Classical Heisenberg spins on the chain, with J₁, J₂, J₃, J₄ and J₆

The infinite chain has a site at every integer x, and R is the distance between two sites. Each site has a classical unit vector S in three dimensions, and H = Σ J Sᵢ·Sⱼ, counting each pair once, with couplings labelled by symmetry class.

class | R² | example | pairs per site
1 | 1 | 0 to 1 | 1
2 | 4 | 0 to 2 | 1
3 | 9 | 0 to 3 | 1
4 | 16 | −3 to 1 | 1
6 | 36 | −4 to 2 | 1

Bound the ground-state energy per site, E₀, for (J₁, J₂, J₃, J₄, J₆) = (−6, −3, −3, 2, −1), (−3, −1, 1, 1, −1), (−10, 1, −2, −3, 2) and (10, 3, −1, 1, 1).

Decimal bounds are rounded outwards (lower ones down, upper ones up). The field that saturates the spins is rounded up, and gaps come from the printed bounds.

The Luttinger–Tisza method relaxes |S| = 1 on every site to ⟨|S|²⟩ = 1 on average. The energy is then a quadratic form in Fourier modes, so E₀ ≥ min λ(k), where λ is Λ = ½ Σ J e^(ik·r), summed over the separations r. Here k·r = ux.
Λ = J₁ cos u + J₂ cos 2u + J₃ cos 3u + J₄ cos 4u + J₆ cos 6u

Symmetric points of the zone give:
k₁ = 0°: J₁ + J₂ + J₃ + J₄ + J₆
k₂ = 180°: J₂ + J₄ + J₆ − J₁ − J₃

For (−6, −3, −3, 2, −1), in terms of each class's mean C = ⟨Sᵢ·Sⱼ⟩, the energy per site is E = −6C₁ − 3C₂ − 3C₃ + 2C₄ − C₆ ≥ −15. A squared sum of the spins a, b, c, … of a cluster is never negative, and averaging it over the cluster's symmetry images constrains these means. Brackets give the classes of its pairs. Elaborate squares can do better than simple ones, but are listed only where they match the best bound from λ.
On the straight row a at −3, b at 0, c at 1 [bc in class 1; ab in 3; ac in 4], ⟨|2b − a − c|²⟩ = 6 − 4C₁ − 4C₃ + 2C₄, so L₁ = 3 − 2C₁ − 2C₃ + C₄ ≥ 0.
On the straight row a at 0, b at 1, c at 3 [ab in 1; bc in 2; ac in 3], ⟨|2b − a − c|²⟩ = 6 − 4C₁ − 4C₂ + 2C₃, so L₂ = 3 − 2C₁ − 2C₂ + C₃ ≥ 0. So E + 11 = 2L₁ + L₂ + (1 − C₂) + (1 − C₆) ≥ 0.
In floating point, λ = −11, 7 at the symmetric points. The least found is −11, at k₁.
Collinear spins at azimuth k·r on the site at r, with k = 0°, all at polar angle 90° (as whenever none is given), have C = (1, 1, 1, 1, 1) and E = −11. So E₀ = −11. Relative to the size of the upper bound, the gaps were 36% (bonds) and 0 (squares).

For (−3, −1, 1, 1, −1), E = −3C₁ − C₂ + C₃ + C₄ − C₆ ≥ −7.
On the straight row a at −1, b at 0, c at 2, d at 3 [ab, cd in 1; bc in 2; ac, bd in 3; ad in 4], ⟨|a − b + c − d|²⟩ = 4 − 4C₁ − 2C₂ + 4C₃ − 2C₄, so L₃ = 2 − 2C₁ − C₂ + 2C₃ − C₄ ≥ 0.
On the straight row a at −2, b at 0, c at 2, d at 4 [ab, bc, cd in 2; ac, bd in 4; ad in 6], ⟨|b + d − a − c|²⟩ = 4 − 6C₂ + 4C₄ − 2C₆, so L₄ = 2 − 3C₂ + 2C₄ − C₆ ≥ 0.
On the straight row a at −2, b at 0, c at 1, d at 2 [bc, cd in 1; ab, bd in 2; ac in 3; ad in 4], L₅ = ⟨|a + b − c + 2d|²⟩ = 7 − 6C₁ + 6C₂ − 2C₃ + 4C₄ ≥ 0.
On the straight row a at −3, b at 0, c at 1, d at 3 [bc in 1; cd in 2; ab, bd in 3; ac in 4; ad in 6], ⟨|a − b + c − d|²⟩ = 4 − 2C₁ − 2C₂ + 2C₄ − 2C₆, so L₆ = 2 − C₁ − C₂ + C₄ − C₆ ≥ 0. So E + 93/22 = (7/11)L₃ + (1/11)L₄ + (3/22)L₅ + (10/11)L₆ ≥ 0.
Here λ = −3, 1 at the symmetric points. Along k = q, with t = cos q, λ = −32t⁶ + 56t⁴ + 4t³ − 28t² − 6t + 3, which is least at t = 0.6241. The least found is −4.0734, at k = 51.4°. A grid of N steps along each reciprocal period misses at most B(2π/N)²/8, where B sums bounds on Λ's second derivatives in those phases. With B = 68, the grids N = 8, 64, 8192 (refined only where needed, in interval arithmetic) have the least λ = −3.8284, −4.0695, −4.07339, and so prove E₀ ≥ −9.1, −4.152, −4.0734.
Coplanar spins with k = 51.4° have C = (0.62388, −0.22155, −0.90032, −0.90183, 0.62115) and E ≤ −4.0733. So −4.0734 ≤ E₀ ≤ −4.0733. The gaps were 72% (bonds), 3.8% (squares) and 0.0025% (Luttinger–Tisza, all from the grid and rounding). The lower bound used only ⟨|S|²⟩ = 1, so it holds for every mode. The uniform mode has eigenvalue −3, so at magnetization M, E ≥ −4.0734 + 1.0734M², and a field h ≥ 2.15, which adds −hM, saturates the spins.

For (−10, 1, −2, −3, 2), E = −10C₁ + C₂ − 2C₃ − 3C₄ + 2C₆ ≥ −18.
On the straight row −3, 0, 3 [ab, bc in 3; ac in 6], ⟨|2b − a − c|²⟩ = 6 − 8C₃ + 2C₆, so L₇ = 3 − 4C₃ + C₆ ≥ 0.
On the straight row 0, 1, 2 [ab, bc in 1; ac in 2], ⟨|2b − a − c|²⟩ = 6 − 8C₁ + 2C₂, so L₈ = 3 − 4C₁ + C₂ ≥ 0.
On the sites of L₄, ⟨|b + c − a − d|²⟩ = 4 − 2C₂ − 4C₄ + 2C₆, so L₉ = 2 − C₂ − 2C₄ + C₆ ≥ 0. So E + 12 = (1/2)L₇ + (5/2)L₈ + (3/2)L₉ ≥ 0.
Here λ = −12, 12 at the symmetric points. The least found is −12, at k₁.
Collinear spins with k = 0° have C = (1, 1, 1, 1, 1) and E = −12. So E₀ = −12. The gaps were 50% (bonds) and 0 (squares).

For (10, 3, −1, 1, 1), E = 10C₁ + 3C₂ − C₃ + C₄ + C₆ ≥ −16.
On the sites of L₈, ⟨|a + 2b + c|²⟩ = 6 + 8C₁ + 2C₂, so L₁₀ = 3 + 4C₁ + C₂ ≥ 0.
On the straight row a at −1, b at 0, c at 1, d at 2, e at 3 [ab, bc, cd, de in 1; ac, bd, ce in 2; ad, be in 3; ae in 4], L₁₁ = ⟨|a + b + c + d + e|²⟩ = 5 + 8C₁ + 6C₂ + 4C₃ + 2C₄ ≥ 0.
On the sites of L₁, ⟨|a + b + 2c|²⟩ = 6 + 4C₁ + 2C₃ + 4C₄, so L₁₂ = 3 + 2C₁ + C₃ + 2C₄ ≥ 0.
On the sites of L₇, L₁₃ = ⟨|a − b + c|²⟩ = 3 − 4C₃ + 2C₆ ≥ 0. So E + 28/3 = 2L₁₀ + (1/6)L₁₁ + (1/3)L₁₂ + (1/2)L₁₃ ≥ 0.
Here λ = 14, −4 at the symmetric points. Along k = q, with t = cos q, λ = 32t⁶ − 40t⁴ − 4t³ + 16t² + 13t − 3, which is least at t = −0.7903. The least found is −9.1135, at k = 142.2°. With B = 83, the grids N = 8, 64, 8192 have the least λ = −8.7782, −9.0957, −9.11348, and so prove E₀ ≥ −15.2, −9.196, −9.1135.
Coplanar spins with k = 142.2° have C = (−0.790155, 0.248690, 0.397148, −0.876307, −0.684547) and E ≤ −9.1134. So −9.1135 ≤ E₀ ≤ −9.1134. The gaps were 76% (bonds), 2.4% (squares) and 0.0011% (Luttinger–Tisza, all from the grid and rounding).